Checking a proposed bound for the XYZ model on a star with three arms

Each site has a spin ½ with Pauli matrices X, Y, Z, and a string is a product of these. A bound on the lowest eigenvalue E₀ is claimed by adding the numbered lines. Is the proof sound, and is the claim true?
  (a) H = 2X₁X₂ − 2X₁X₃ − 2X₁X₄ − Y₁Y₂ − Y₁Y₃ − Y₁Y₄ + 4Z₁Z₂ + 3Z₁Z₃ + 3Z₁Z₄
    (1) 2X₁X₂ − Y₁Y₂ + 4Z₁Z₂ ≥ −5, as the strings commute, and their product keeps the three terms from all being negative
    (2) −2X₁X₃ + 3Z₁Z₄ ≥ −√13, as these anticommute
    (3) 3Z₁Z₃ − 2X₁X₄ − Y₁Y₄ ≥ −√14, as these anticommute
    (4) −Y₁Y₃ ≥ −1
    Claim: E₀ ≥ −6 − √13 − √14
  (b) H = −X₁X₂ − X₁X₃ − X₁X₄ − Y₁Y₂ − Y₁Y₃ − Y₁Y₄ + 4Z₁Z₂ + 4Z₁Z₃ + 4Z₁Z₄
    (1) −X₁X₂ + 4Z₁Z₃ − Y₁Y₄ ≥ −4, as when one string is ±1 the rest have mean 0
    (2) 4Z₁Z₂ − Y₁Y₃ − X₁X₄ ≥ −4, as when one string is ±1 the rest have mean 0
    (3) −Y₁Y₂ − X₁X₃ + 4Z₁Z₄ ≥ −4, as when one string is ±1 the rest have mean 0
    Claim: E₀ ≥ −12

Proved bounds are rounded outwards (lower ones down, upper ones up). Percentages come from the rounded numbers as printed.

(a) Line by line:
(1) (X₁X₂)(−Y₁Y₂) = Z₁Z₂, so when the first two terms are negative the third is positive. The cheapest term to give up leaves −5.
(2) (−2X₁X₃ + 3Z₁Z₄)² = 13, so the minimum is −√13.
(3) X₁X₄ and Y₁Y₄ commute, and leave the cross term 2(−2X₁X₄)(−Y₁Y₄) = −4Z₁Z₄. The square is 14 − 4Z₁Z₄, so the minimum is −3√2, not −√14.
(4) (−Y₁Y₃)² = 1, so the minimum is −1.
The left sides add up to H. With line (3) corrected, the argument proves only E₀ ≥ −5 − √13 − 3√2 − 1 = −6 − 3√2 − √13 ≥ −13.8482, against the claimed −6 − √13 − √14 ≈ −13.3472.

For an upper bound, start from the uniform mixture with Z₁Z₂ = Z₁Z₃ = Z₁Z₄ = −1. With c = cos θ and s = sin θ, U = exp(iθG/2) has U†PU = cP + i·sPG if P anticommutes with G. Apply U in turn for
  G = X₁Y₃Z₄, c₁ = 12/13, s₁ = −5/13
  G = X₁Z₂Y₄, c₂ = 12/13, s₂ = −5/13
Only products of the fixed strings have nonzero means in the starting state, so ⟨X₁X₂⟩ = ⟨Y₁Y₂⟩ = 0, ⟨X₁X₃⟩ = −s₁ = 5/13, ⟨X₁X₄⟩ = −s₂ = 5/13, ⟨Y₁Y₃⟩ = −s₁c₂ = 60/169, ⟨Y₁Y₄⟩ = −c₁s₂ = 60/169, ⟨Z₁Z₂⟩ = −c₁c₂ = −144/169, ⟨Z₁Z₃⟩ = −c₂ = −12/13, ⟨Z₁Z₄⟩ = −c₁ = −12/13. This gives ⟨H⟩ = −2·(5/13) − 2·(5/13) − 60/169 − 60/169 + 4·(−144/169) + 3·(−12/13) + 3·(−12/13) = −1892/169 ≤ −11.1952. That does not contradict the claim.

On any set of mutually anticommuting strings P, Σ⟨P⟩² ≤ 1, because the operator Σ⟨P⟩P has the mean Σ⟨P⟩² and squares to that same number. These inequalities can be added with weights. The weighted sets
  6 × {X₁X₄, Y₁Y₂, Z₁Z₃}
  1 × {X₁X₄, Y₁Y₃, Z₁Z₂}
  6 × {X₁X₂, Y₁Y₃, Z₁Z₄}
  7 × {X₁X₃, Y₁Y₄, Z₁Z₂}
add up to 6⟨X₁X₂⟩² + 7⟨X₁X₃⟩² + 7⟨X₁X₄⟩² + 6⟨Y₁Y₂⟩² + 7⟨Y₁Y₃⟩² + 7⟨Y₁Y₄⟩² + 8⟨Z₁Z₂⟩² + 6⟨Z₁Z₃⟩² + 6⟨Z₁Z₄⟩² ≤ 20. By Cauchy–Schwarz, with each squared coupling divided by its coefficient in that sum,
  ⟨H⟩² ≤ 20·(4/6 + 4/7 + 4/7 + 1/6 + 1/7 + 1/7 + 16/8 + 9/6 + 9/6) = 3050/21,
so E₀ ≥ −12.0515. The claim is true, though its proof was not sound.

Hence −12.0515 ≤ E₀ ≤ −11.1952, a gap of 7.6% of the trial energy's depth below the spectrum's mean (at 0). Numerically (uncertified) E₀ ≈ −11.5918, so the lower bound has 54% of the slack.

(b) Line by line:
(1) (−X₁X₂ + 4Z₁Z₃ − Y₁Y₄)² = 18, so the minimum is −3√2, not −4. It is reached where no one string is ±1.
(2) (4Z₁Z₂ − Y₁Y₃ − X₁X₄)² = 18, so the minimum is −3√2, not −4. It is reached where no one string is ±1.
(3) (−Y₁Y₂ − X₁X₃ + 4Z₁Z₄)² = 18, so the minimum is −3√2, not −4. It is reached where no one string is ±1.
The left sides add up to H. With lines (1), (2) and (3) corrected, the argument proves only E₀ ≥ −3√2 − 3√2 − 3√2 = −9√2 ≥ −12.7280, against the claimed −12.

For an upper bound, start from the uniform mixture with Z₁Z₂ = Z₁Z₃ = Z₁Z₄ = −1. Apply U in turn for
  G = X₁Y₃Z₄, c₁ = 24/25, s₁ = −7/25
  G = X₁Z₃Y₄, c₂ = 24/25, s₂ = −7/25
  G = X₁Y₂Z₃, c₃ = 40/41, s₃ = −9/41
Then ⟨X₁X₂⟩ = −c₁s₃ = 216/1025, ⟨X₁X₃⟩ = −s₁c₂c₃ = 1344/5125, ⟨X₁X₄⟩ = −c₁s₂ = 168/625, ⟨Y₁Y₂⟩ = −c₂s₃ = 216/1025, ⟨Y₁Y₃⟩ = −s₁ = 7/25, ⟨Y₁Y₄⟩ = −s₂c₃ = 56/205, ⟨Z₁Z₂⟩ = −c₁c₂ = −576/625, ⟨Z₁Z₃⟩ = −c₂c₃ = −192/205, ⟨Z₁Z₄⟩ = −c₁c₃ = −192/205. This gives ⟨H⟩ = −216/1025 − 1344/5125 − 168/625 − 216/1025 − 7/25 − 56/205 + 4·(−576/625) + 4·(−192/205) + 4·(−192/205) ≤ −12.6847. That is below the claimed bound, so the claim is false.

Hence −12.7280 ≤ E₀ ≤ −12.6847, a gap of 0.34% of the trial energy's depth below the spectrum's mean (at 0). Numerically E₀ ≈ −12.7178, so the upper bound has 76% of the slack.